Inner projections for two electrons on a sphere around a magnetic monopole, with truncated Coulomb repulsion

Two electrons on a sphere that is pierced evenly by two flux quanta have H = ½(π₁² + π₂²) + V, with V = 1/(1 + r) along the chord r, for unit radius. The π are kinetic momenta, every Landau level is kept, and there is no Zeeman term. E is the lowest level with total angular momentum 0, whose states are spatially symmetric.

Bounds are rounded outwards (lower ones down, upper ones up). Gaps come from the printed numbers.

Write the state as f(r) times the free state in the lowest Landau level. On f, H = 1 + K + V, and means ⟨…⟩ have the weight r⁵ on [0, 2]. Here Krᵏ = ¼k(k + 6) rᵏ − k(k + 4) rᵏ⁻², so Kr² = −12 + 4r² and Kr³ = −21r + (27/4)r³. Its levels are 0, 4, 10, … ⟨Krᵏ⟩ = 0 and ⟨r⟩ = 12/7 give ⟨r²⟩ = 3, ⟨r³⟩ = 16/3, ⟨r⁴⟩ = 48/5, ⟨r⁵⟩ = 192/11, ⟨r⁶⟩ = 32 and ⟨r⁷⟩ = 768/13.

Schwarz's inequality gives V ≥ |g⟩⟨g|/⟨g²/V⟩ for any g. Choosing g = (K − ε)f makes this weaker repulsion solvable: it lifts as many of K's levels above ε as the quadratic form G = ⟨fg⟩ + ⟨g²/V⟩ has negative directions. Try f = 1, with Kf = 0 and 1/V = 1 + r:
⟨(1 + r)f²⟩ = ⟨1 + r⟩ = 1 + 12/7 = 19/7.
So G = (19/7)ε² − ε, negative from 0 to 0.368. Hence E − 1 ≥ 0.368.

At ε = 0.371, one level must be lifted:
f = 1 + 0.026r² − 0.0056r³
g = −0.683 + 0.1176r + 0.094354r² − 0.0357224r³
⟨fg⟩ ≈ ⟨−0.683 + 0.1176r + 0.076596r² − 0.02884r³ + 0.00179464r⁴ − 0.00145716r⁵ + 0.000200045r⁶⟩ ≈ −0.40723
⟨g²/V⟩ ≈ ⟨0.466489 + 0.305847r − 0.275699r² − 0.0440689r³ + 0.0714896r⁴ − 0.00624033r⁵ − 0.00546501r⁶ + 0.00127609r⁷⟩ ≈ 0.40655.
G ≈ −0.00068 < 0, so E − 1 ≥ 0.371. Bazley's projection on 1, 2, 4, 8 and 16 of K's eigenfunctions gives 0.3684, 0.37143, 0.3716263, 0.371631624 and 0.371631688.

Building f from the first n of 1, r², r³, …, with Rayleigh–Ritz in the same, encloses E − 1. Gaps are relative to V's shift of this level, about 0.372.
n | lower | upper | gap | time
2 | 0.37143 | 0.37165 | 0.059% | 10 ms
3 | 0.371620 | 0.371632 | 0.0032% | 10 ms
4 | 0.37163104 | 0.37163170 | 0.00018% | 20 ms
6 | 0.3716316863 | 0.3716316888 | 6.7×10⁻⁷% | 30 ms
So, with Bazley's lower bound, 1.371631688 ≤ E ≤ 1.3716316888.